Conditions for an energy difference from 2-RDM bounds: 7 electrons in 7 orbitals of the pentadienyl radical with the three bonds at C5 each 24° out of plane

The pentadienyl radical (C₅H₇, SMILES C=C[CH]C=C, with its heavy atoms numbered from the left), with the three bonds at C5 each 24° out of plane. Bond lengths in Å: C1–C2, C4–C5 1.35; C3–C4 1.40; C5–H11 1.08. We keep 7 electrons in 7 localized ROHF/6-31G orbitals of the doublet, and freeze the other 30. Filled in the mean field: 1 = σ(C5–H11), 2 = π(C1–C2), 3 = π(C3–C4–C5). Half filled: 4 = p(C3) − sp(C5). Empty: 5 = π*(C1–C2), 6 = π*(C3–C4), 7 = σ*(C5–H11).

H = Σ h_pq E_pq + ½ Σ (pq|rs)(E_pq E_rs − δ_qr E_ps), where E_pq = a_p†a_q + b_p†b_q, and a and b annihilate up and down electrons. Our bounds are for this finite model, defined by these rounded integrals, with h_pq = h_qp, (pq|rs) = (qp|rs) = (rs|pq) and all others zero. Repulsion integrals under 15 were replaced by their mean field. All energies are in millihartree.
h11 = −2538, h22 = −1650, h33 = −2053, h44 = −1970, h55 = −1343, h66 = −1689, h77 = −1647, h12 = −3, h13 = 30, h14 = 26, h16 = 19, h17 = −142, h23 = −55, h24 = −117, h25 = 80, h26 = −27, h34 = 134, h35 = −5, h36 = 6, h45 = −83, h46 = 80, h47 = 42, h56 = 80, h57 = 3, h67 = −59
(11|11) = 682, (11|22) = 128, (11|33) = 277, (11|44) = 397, (11|55) = 131, (11|66) = 270, (11|77) = 633, (22|22) = 426, (22|33) = 207, (22|44) = 168, (22|55) = 443, (22|66) = 221, (22|77) = 128, (33|33) = 401, (33|44) = 306, (33|55) = 216, (33|66) = 419, (33|77) = 276, (44|44) = 442, (44|55) = 172, (44|66) = 309, (44|77) = 398, (55|55) = 482, (55|66) = 232, (55|77) = 130, (66|66) = 462, (66|77) = 271, (77|77) = 636
(14|14) = 30, (17|17) = 156, (24|24) = 18, (25|25) = 126, (26|26) = 16, (34|34) = 70, (36|36) = 107, (45|45) = 16, (46|46) = 60, (47|47) = 25
(11|16) = −19, (11|24) = 36, (11|34) = −85, (11|45) = 34, (11|46) = −75, (11|47) = −33, (22|24) = −37, (22|25) = −17, (22|26) = −28, (22|34) = 46, (22|35) = −27, (22|36) = 31, (22|45) = −33, (22|46) = 45, (33|17) = 30, (33|24) = 30, (33|25) = −28, (33|26) = 37, (33|34) = 23, (33|35) = 38, (33|36) = −39, (33|45) = 30, (44|14) = −26, (44|17) = 83, (44|24) = 39, (44|34) = −79, (44|45) = 35, (44|46) = −70, (55|24) = −38, (55|25) = −25, (55|26) = −30, (55|34) = 50, (55|35) = −30, (55|36) = 33, (55|45) = −35, (55|46) = 48, (66|17) = 32, (66|24) = 30, (66|25) = −29, (66|26) = 43, (66|34) = 34, (66|35) = 42, (66|36) = −40, (66|45) = 32, (66|46) = 24, (66|56) = 17, (77|16) = −19, (77|24) = 36, (77|34) = −87, (77|45) = 34, (77|46) = −76, (77|47) = −24
(14|17) = −26, (17|34) = −32, (17|46) = −30, (17|47) = 17, (23|25) = −22, (23|34) = 17, (23|36) = 19, (23|46) = 16, (24|25) = −22, (24|45) = 16, (25|45) = −22, (25|56) = −25, (34|36) = 21, (34|46) = 60, (34|56) = 16, (36|46) = 31, (36|56) = 23, (46|56) = 17

Let Δ be the energy of the lowest triplet with 6 electrons less that of the lowest doublet with 7, which is an ionization energy within these orbitals. The difference of two lower bounds only estimates Δ. A rigorous window takes each lower bound against the other state's upper bound, so its width is the sum of the two gaps. Which conditions narrow it? The variational 2-RDM (two-electron reduced density matrix) lower bound, or bootstrap, is a semidefinite program. Its unknowns are the one- and two-body moments (expectation values), and it minimizes ⟨H⟩ under conditions that the true state meets. The moments that it finds, the minimizer, need not be those of any state. They can be taken real, and averaged over spin rotations. For an open shell, averaging over rotations makes the program smaller but the bound weaker. We start with the sum rules ⟨N⟩ = 7, ⟨E_pq N⟩ = 7⟨E_pq⟩ and ⟨S²⟩ = ¾ for the doublet, or ⟨N⟩ = 6, ⟨E_pq N⟩ = 6⟨E_pq⟩ and ⟨S²⟩ = 2 for the triplet, and with ⟨O†O⟩ ≥ 0 for every O that removes two electrons (the P condition), adds two (Q) or moves one (G). At each step we try further conditions, going on to larger ones, up to a limit, if none gains much. We shortlist them by their results, and from that list keep for both states the cheapest that narrows the window at least two thirds as much as the best. Where a cost differs between the states we give the larger.

For orbital 1, say, α1 = a1†a1, β1 = b1†b1, α1′ = 1 − α1, n1 = E11, m1 = 2 − n1, q1 = n1 − 1, S1 is its spin, and z1, s1 and d1 project on zero, single and double occupation. Numbers are computed in floating point unless they are called proved. Proved bounds are rounded outwards. Unproved energies and gains can be off by 1 in their last digit, as we round them so that they add up. Working uses the printed numbers, an expectation value given without working uses the unrounded moments, and a 0 may be a small number rounded.

The upper bounds come from trial states. Their main configurations are given as the number of electrons in each orbital, with their weights rounded down.
With 7 electrons, the lowest doublet eigenvector is at −8951.091, with 2221000 84.7%, 2211010 5.0%, 2021200 2.8%, 2201020 2.0%, 2121100 1.0%, 2220010 0.89%.
With 6 electrons, the lowest triplet eigenvector is at −8604.220, with 2121000 47.6%, 2211000 42.4%, 2120100 1.4%, 2111010 1.3%, 2111100 1.1%, 2011200 1.0%.
They put Δ at 346.871.

Step 1. P, Q and G leave gaps of 9.110 and 20.298. So the difference of the two lower bounds has an error of −11.188, and the window on Δ has width 29.408.

We look at the doublet. We show a few of the moments, rounded, in units of 10⁻⁴. We mostly pick ones that differ a lot from the trial state's, or that a test below depends on.
moment | meaning | trial state | minimizer
d6 | π*(C3–C4) doubly occupied | 231 | 412
z1 | σ(C5–H11) empty | 83 | 94
m2m3 | holes in π(C1–C2) times holes in π(C3–C4–C5) | 86 | 420
m3n5 | holes in π(C3–C4–C5) times electrons in π*(C1–C2) | 129 | 525
S1·S4 | spin correlation of σ(C5–H11) and orbital 4 | −1 | 37
E64 | an electron from orbital 4 to π*(C3–C4) | 1285 | 1441
E63² | a pair from π(C3–C4–C5) to π*(C3–C4) | −2777 | −3393
Against the trial state, the minimizer changes the terms of H that move no electrons by +22.55. Among the others, it saves most on moving a pair from π(C3–C4–C5) to π*(C3–C4) (−6.59), then an electron from orbital 4 to π*(C3–C4) (−3.06), then an electron from π(C3–C4–C5) to orbital 4 (−3.04).

To find the numbered tests, we scan thousands of simple inequalities at the minimizer, and pick a few that it breaks, favouring short ones with a large estimated gain.

(1) The spin of orbital 4 can couple to σ(C5–H11) only while that holds one electron, and S1·S4 is −¾ in a singlet and ¼ in a triplet. So S1·S4 ≤ ¼ s1.
⟨¼ s1 − S1·S4⟩ = ¼(34) − 37 = −28.5, which is impossible. The trial state gives 5.2. Mixing in 28.5/33.7 ≈ 85% of the trial state would repair it, so alone it can close at most that much of the gap.

We look at the triplet. The unit is now 10⁻³.
moment | meaning | trial state | minimizer
q4 | excess electrons in orbital 4 | −15 | −104
s4 | orbital 4 singly occupied | 969 | 889
q2n5 | excess electrons in π(C1–C2) times electrons in π*(C1–C2) | −24 | −70
S2·S7 | spin correlation of π(C1–C2) and σ*(C5–H11) | 0 | 6
E63 | an electron from π(C3–C4–C5) to π*(C3–C4) | 3 | −9
Against the trial state, the minimizer changes the terms of H that move no electrons by +32.08. Among the others, it saves most on moving an electron from π(C3–C4–C5) to π*(C3–C4) (−10.85), then a pair from π(C1–C2) to π*(C1–C2) (−10.42), then a pair from π(C3–C4–C5) to π*(C3–C4) (−9.24).

(2) W = S1·S7 − 3 S2·S7 vanishes unless σ*(C5–H11) has an unpaired electron. If only orbital 1 has one too, W ≥ −¾, and if only 2 has, W ≥ −¾. If both have, W is −½ in the quartet and ½ ± ½√13 in the doublets. So, rounding down, W ≥ −(11/8) s7.
⟨(11/8) s7 + S1·S7 − 3 S2·S7⟩ = (11/8)(6) + (−2) − 3(6) = −11.75, which is impossible. The trial state gives 1.6.

(3) X = q2 + n5, the electrons in π(C1–C2) and π*(C1–C2) less 1, takes integer values, so X² ≥ X.
⟨X⟩ = ⟨q2 + n5⟩ = 436 + 93 = 529
⟨X²⟩ = ⟨1 + n5 − s2 + 2 d5 + 2 q2n5⟩ = 1000 + 93 − 523 + 2(28) + 2(−70) = 486
⟨½X(X − 1)⟩ = ½(486) − ½(529) = −21.5, which is impossible. The trial state gives 3.8.

Erdahl's T1 condition is ⟨O†O + OO†⟩ ≥ 0 for any sum O of products of three annihilators. The three-body terms cancel. T2 is like T1, but for products of a creator followed by two annihilators. T2′ extends T2 by letting each of its two squares add its own single annihilators, on any of the same orbitals, to O. Braces limit O to some orbitals. Three sets in braces give the orbitals for each of O's three factors. Doublet or quartet limits O to that spin. We can ask that a few orbitals have a positive reduced density matrix, with only the electron numbers and spins that the other orbitals can complete. Its higher moments are new unknowns, shared with any other condition on those orbitals.
A condition's cost is its number of Lagrange multipliers: one for an equation or inequality, and r(r + 1)/2 for each spin block with r rows, which makes 3724 for P, Q and G. Its gain is the rise in the bound when we add it and solve again.
To search for good orbitals for a type of condition, we estimate the gains of many choices for one state, solve with up to three of the most promising, and list the best for that state. Other candidates may just take the orbitals of a numbered test. In all we solve with 18 conditions, and list 10.
condition | cost | doublet's gain | triplet's gain | error | width
(1) alone | 1 | 0.139 | 0.014 | −11.313 | 29.255
density matrix of {1,4} | 15 | 0.240 | 0.262 | −11.166 | 28.906
density matrix of {2,5} | 15 | 0.000 | 1.200 | −9.988 | 28.208
(3) for every choice of orbitals | 21 | 0.000 | 1.095 | −10.093 | 28.313
T2′ on {4,7} | 81 | 0.173 | 0.314 | −11.047 | 28.921
density matrix of {1,2,7} | 105 | 0.077 | 0.728 | −10.537 | 28.603
T1 on {2,4}{5,7}{1,2,4} | 157 | 0.582 | 2.552 | −9.218 | 26.274
T1 on {2,4,5,6} | 220 | 1.068 | 4.005 | −8.251 | 24.335
quartet T2 on {2,3,4,5,6}†{3,5,6}{4,5,6} | 465 | 1.862 | 0.116 | −12.934 | 27.430
quartet T2 on {2,5,6}†{2,4,5,6}{3,4,5,6} | 465 | 1.457 | 0.123 | −12.522 | 27.828
We keep T1 on {2,4,5,6}, and the gaps become 8.042 and 16.293.

Step 2. The triplet has the larger gap.
moment | meaning | trial state | minimizer
q4 | excess electrons in orbital 4 | −15 | −94
s4 | orbital 4 singly occupied | 969 | 898
m1n7 | holes in σ(C5–H11) times electrons in σ*(C5–H11) | 33 | 54
S4·S7 | spin correlation of orbital 4 and σ*(C5–H11) | 0 | 5
E63 | an electron from π(C3–C4–C5) to π*(C3–C4) | 3 | −14

The negative eigenvalues of the whole T1 matrix, over spin orbitals, add up to −357 in those units, with most weight on products of the orbitals 236 (7%), 235 (6%), 346 (6%) and 245 (5%). Those of T2 add up to −992, led by 3†34 (3%), 2†24 (2%), 3†23 (2%) and 6†26 (2%).

(4) This tests the spins and occupations of σ(C5–H11), orbital 4 and σ*(C5–H11) with the T1 operators u = a1b4a7, v = a1a4b7 and w = b1a4a7, writing (u,v) for ⟨u†v + vu†⟩.
(u,u) = ⟨α1β4α7 + α1′β4′α7′⟩ = ⟨¼ m1 + ¼ n7 − ¼ m1q4 − ¼ m1n7 + ¼ q4n7 − ⅓ S1·S4 + ⅓ S1·S7 − ⅓ S4·S7⟩ = ¼(44) + ¼(29) − ¼(1) − ¼(54) + ¼(−3) − ⅓(7) + ⅓(−2) − ⅓(5) ≈ −0.9, which is already impossible
(v,v) = ⟨α1α4β7 + α1′α4′β7′⟩ = ⟨¼ m1 + ¼ n7 − ¼ m1q4 − ¼ m1n7 + ¼ q4n7 + ⅓ S1·S4 − ⅓ S1·S7 − ⅓ S4·S7⟩ = ¼(44) + ¼(29) − ¼(1) − ¼(54) + ¼(−3) + ⅓(7) − ⅓(−2) − ⅓(5) ≈ 5.1
(w,w) = ⟨β1α4α7 + β1′α4′α7′⟩ = ⟨¼ m1 + ¼ n7 − ¼ m1q4 − ¼ m1n7 + ¼ q4n7 − ⅓ S1·S4 − ⅓ S1·S7 + ⅓ S4·S7⟩ = ¼(44) + ¼(29) − ¼(1) − ¼(54) + ¼(−3) − ⅓(7) − ⅓(−2) + ⅓(5) = 3.75
(u,v) = ⟨−a4†b7†b4a7⟩ = ⟨⅔ S4·S7⟩ = ⅔(5) ≈ 3.3
(u,w) = ⟨−a1†b4†b1a4⟩ = ⟨⅔ S1·S4⟩ = ⅔(7) ≈ 4.7
(v,w) = ⟨−a1†b7†b1a7⟩ = ⟨⅔ S1·S7⟩ = ⅔(−2) ≈ −1.3
For O = 2u − v − w, (O,O) = 4(−0.9) + 5.1 + 3.75 − 4(3.3) − 4(4.7) + 2(−1.3) = −29.35, which is impossible. The trial state gives 3.9.

(5) The spin of orbital 4 can couple to σ*(C5–H11) only while that holds one electron. So S4·S7 ≤ ¼ s7.
⟨¼ s7 − S4·S7⟩ = ¼(6) − 5 = −3.5, which is impossible. The trial state gives 0.5.

We solve with 29 conditions, and list 11. From a long list like this one we also drop some at random, but never the best of all for that state.
condition | cost | doublet's gain | triplet's gain | error | width
(4) with any coefficients | 6 | 0.355 | 0.335 | −8.271 | 23.645
density matrix of {4,7} | 15 | 0.187 | 0.355 | −8.083 | 23.793
(5) for every choice of orbitals | 42 | 0.338 | 0.931 | −7.658 | 23.066
quartet T2 on {5,6}†{3,5,6}{4,5,6} | 78 | 0.247 | 0.010 | −8.488 | 24.078
density matrix of {1,4,7} | 105 | 0.703 | 1.311 | −7.643 | 22.321
T1 on {2,3,4,6} | 220 | 1.450 | 1.912 | −7.789 | 20.973
T2′ on {2,3,4,6}†{4}{3,4,6} | 442 | 0.990 | 0.246 | −8.995 | 23.099
T2′ on {2,3,6}†{4}{2,3,4,6} | 480 | 0.774 | 0.314 | −8.711 | 23.247
T1 on {2,3,4,5,6} | 875 | 4.621 | 6.971 | −5.901 | 12.743
T2 on {1,2,3,5,6}†{2,3,4}{2,3,4} | 1155 | 0.498 | 1.153 | −7.596 | 22.684
T1 on {1,3,6}{4,6,7}{2,3,4,6} | 1299 | 2.423 | 4.144 | −6.530 | 17.768
We keep T1 on {2,3,4,5,6}, and the gaps become 3.421 and 9.322.

Step 3. The triplet has the larger gap. The unit is now 10⁻⁴.
moment | meaning | trial state | minimizer
q4 | excess electrons in orbital 4 | −154 | −571
s4 | orbital 4 singly occupied | 9692 | 9311
S1·S2 | spin correlation of σ(C5–H11) and π(C1–C2) | 0 | 65
S4·S7 | spin correlation of orbital 4 and σ*(C5–H11) | 0 | 50
E71² | a pair from σ(C5–H11) to σ*(C5–H11) | −1735 | −2014

(6) This tests the spins and occupations of σ(C5–H11), π(C1–C2) and σ*(C5–H11) with the T1 operators u = a1b2a7, v = a1a2b7 and w = b1a2a7.
(u,u) = ⟨α1β2α7 + α1′β2′α7′⟩ = ⟨¼ m1 + ¼ n7 − ¼ m1q2 − ¼ m1n7 + ¼ q2n7 − ⅓ S1·S2 + ⅓ S1·S7 − ⅓ S2·S7⟩ = −17, which is already impossible
(v,v) = ⟨α1α2β7 + α1′α2′β7′⟩ = ⟨¼ m1 + ¼ n7 − ¼ m1q2 − ¼ m1n7 + ¼ q2n7 + ⅓ S1·S2 − ⅓ S1·S7 − ⅓ S2·S7⟩ = 38
(w,w) = ⟨β1α2α7 + β1′α2′α7′⟩ = ⟨¼ m1 + ¼ n7 − ¼ m1q2 − ¼ m1n7 + ¼ q2n7 − ⅓ S1·S2 − ⅓ S1·S7 + ⅓ S2·S7⟩ = 28
(u,v) = ⟨−a2†b7†b2a7⟩ = ⟨⅔ S2·S7⟩ = 34
(u,w) = ⟨−a1†b2†b1a2⟩ = ⟨⅔ S1·S2⟩ = 44
(v,w) = ⟨−a1†b7†b1a7⟩ = ⟨⅔ S1·S7⟩ = −11
For O = 2u − v − w, (O,O) = 4(−17) + 38 + 28 − 4(34) − 4(44) + 2(−11) = −336, which is impossible. The trial state gives 17.9.

(7) W = S1·S7 − 2 S4·S7 vanishes unless σ*(C5–H11) has an unpaired electron. If only orbital 1 has one too, W ≥ −¾, and if only 4 has, W ≥ −½. If both have, W is −¼ in the quartet and ¼ ± ½√7 in the doublets. So, rounding down, W ≥ −(9/8) s7.
⟨(9/8) s7 + S1·S7 − 2 S4·S7⟩ = (9/8)(48) + (−17) − 2(50) = −63, which is impossible. The trial state gives 12.5. So alone it can close at most 63/75.5 ≈ 83% of the gap.

We solve with 15 conditions, and list 7.
condition | cost | doublet's gain | triplet's gain | error | width
(7) alone | 1 | 0.016 | 0.223 | −5.694 | 12.504
density matrix of {1,2,7} | 105 | 0.024 | 0.616 | −5.309 | 12.103
(7) for every choice of orbitals | 210 | 0.040 | 0.397 | −5.544 | 12.306
T1 on {1,3,4,7} | 220 | 0.399 | 1.349 | −4.951 | 10.995
T2′ on {1,4,7} | 606 | 0.282 | 0.874 | −5.309 | 11.587
T2 on {1,2,3,4,5,6}†{1,4}{1,7} | 1074 | 0.219 | 1.341 | −4.779 | 11.183
T1 on {1,7}{1,4,6}{1,2,3,4,5} | 1271 | 0.740 | 2.753 | −3.888 | 9.250
We keep T1 on {1,7}{1,4,6}{1,2,3,4,5}, and the gaps become 2.681 and 6.569.

Step 4. The triplet has the larger gap.
moment | meaning | trial state | minimizer
m1 | holes in σ(C5–H11) | 235 | 395
q4 | excess electrons in orbital 4 | −154 | −367
s4 | orbital 4 singly occupied | 9692 | 9510
E52² | a pair from π(C1–C2) to π*(C1–C2) | −1389 | −1638
E63² | a pair from π(C3–C4–C5) to π*(C3–C4) | −1298 | −1631

We solve with 21 conditions, and list 10.
condition | cost | doublet's gain | triplet's gain | error | width
T1 on {7}{2,5}{1,2,3} | 81 | 0.000 | 0.163 | −3.725 | 9.087
T2 on {2,5,6}†{7}{1,3,4,5} | 378 | 0.008 | 0.264 | −3.632 | 8.978
T2′ on {2,3,4,5,6}†{7}{1,3,4} | 1110 | 0.015 | 0.683 | −3.220 | 8.552
quartet T2 on {2,3,4,5,6} | 1275 | 0.228 | 0.033 | −4.083 | 8.989
density matrices of {1,2,5,7} and {2,4,5,6} | 1886 | 0.251 | 2.158 | −1.981 | 6.841
T1 on {1,2,3,4,5,6} | 2695 | 0.166 | 0.866 | −3.188 | 8.218
T2 on {2,3,5,6}†{2,3,4}{4,5,6} | 2874 | 0.000 | 0.307 | −3.581 | 8.943
T2′ on {1,4,5,6}†{2,5}{1,2,4,5,6} | 3181 | 0.008 | 0.192 | −3.704 | 9.050
all of T1 | 6958 | 0.762 | 1.616 | −3.034 | 6.872
T2′ on {1,3,4,5,6}†{2,4,5}{1,4,5,6} | 7363 | 0.004 | 0.494 | −3.398 | 8.752
We keep the density matrices of {1,2,5,7} and {2,4,5,6}, and the gaps become 2.430 and 4.411.

Step 5. The triplet has the larger gap.
moment | meaning | trial state | minimizer
m1 | holes in σ(C5–H11) | 235 | 360
q4 | excess electrons in orbital 4 | −154 | −282
m1n6 | holes in σ(C5–H11) times electrons in π*(C3–C4) | 19 | 148
E43 | an electron from π(C3–C4–C5) to orbital 4 | 282 | 137
E63² | a pair from π(C3–C4–C5) to π*(C3–C4) | −1298 | −1515

We solve with 11 conditions, and list 5.
condition | cost | doublet's gain | triplet's gain | error | width
T2′ on {1,4,7} | 606 | 0.005 | 0.043 | −1.943 | 6.793
T2 on {1,2,3,4,6,7}†{7}{1,3,4,6} | 1476 | 0.029 | 0.283 | −1.727 | 6.529
T2′ on {3,4,5,6} | 2928 | 0.230 | 0.009 | −2.202 | 6.602
all of T1 | 6958 | 0.731 | 1.225 | −1.487 | 4.885
quartet T2 on {1,3,4,5,6,7}†{1,3,4,6,7}{2,3,4,5,6,7} | 7260 | 0.221 | 0.116 | −2.086 | 6.504
We keep all of T1, and the gaps become 1.699 and 3.186.

Step 6. The triplet has the larger gap.
moment | meaning | trial state | minimizer
m1 | holes in σ(C5–H11) | 235 | 323
q4 | excess electrons in orbital 4 | −154 | −261
s4 | orbital 4 singly occupied | 9692 | 9614
E63 | an electron from π(C3–C4–C5) to π*(C3–C4) | 27 | −4
E63² | a pair from π(C3–C4–C5) to π*(C3–C4) | −1298 | −1476

We solve with 7 conditions, and list 4.
condition | cost | doublet's gain | triplet's gain | error | width
T2 on {3,4,5,6,7}†{7}{1,2} | 265 | 0.000 | 0.119 | −1.368 | 4.766
T2′ on {1,3,4,7} | 2928 | 0.007 | 0.059 | −1.435 | 4.819
T2′ on {2,3,4,5,6}†{2,3,6}{2,3,4,5,6} | 7705 | 0.504 | 0.545 | −1.446 | 3.836
quartet T2 on {1,3,4,5,6,7}†{1,3,4,5,6,7}{2,3,4,5,6,7} | 8001 | 0.053 | 0.022 | −1.518 | 4.810
We keep T2′ on {2,3,4,5,6}†{2,3,6}{2,3,4,5,6}, and the gaps become 1.195 and 2.641.

For comparison, P, Q and G would leave 1.919 and 4.953 with all of T1 at a cost of 6958, or 0.369 and 4.361 with all of T2′ at a cost of 74781.

For the member of the multiplet with Sz = S, which S₊ annihilates, instead of the average over rotations, P, Q and G alone would cost 10675 and leave an energy gap of 2.970 for the doublet and 2.969 for the triplet.

For the conditions that we kept, the Lagrange multipliers write H as a constant plus terms with nonnegative expectation values (a sum-of-squares certificate, too long to print). Rounding them and the trial states, checking in exact arithmetic and rounding the result outwards proves −8952.287 ≤ E(doublet) ≤ −8951.090 and −8606.861 ≤ E(triplet) ≤ −8604.219.
So 344.229 ≤ Δ ≤ 348.068.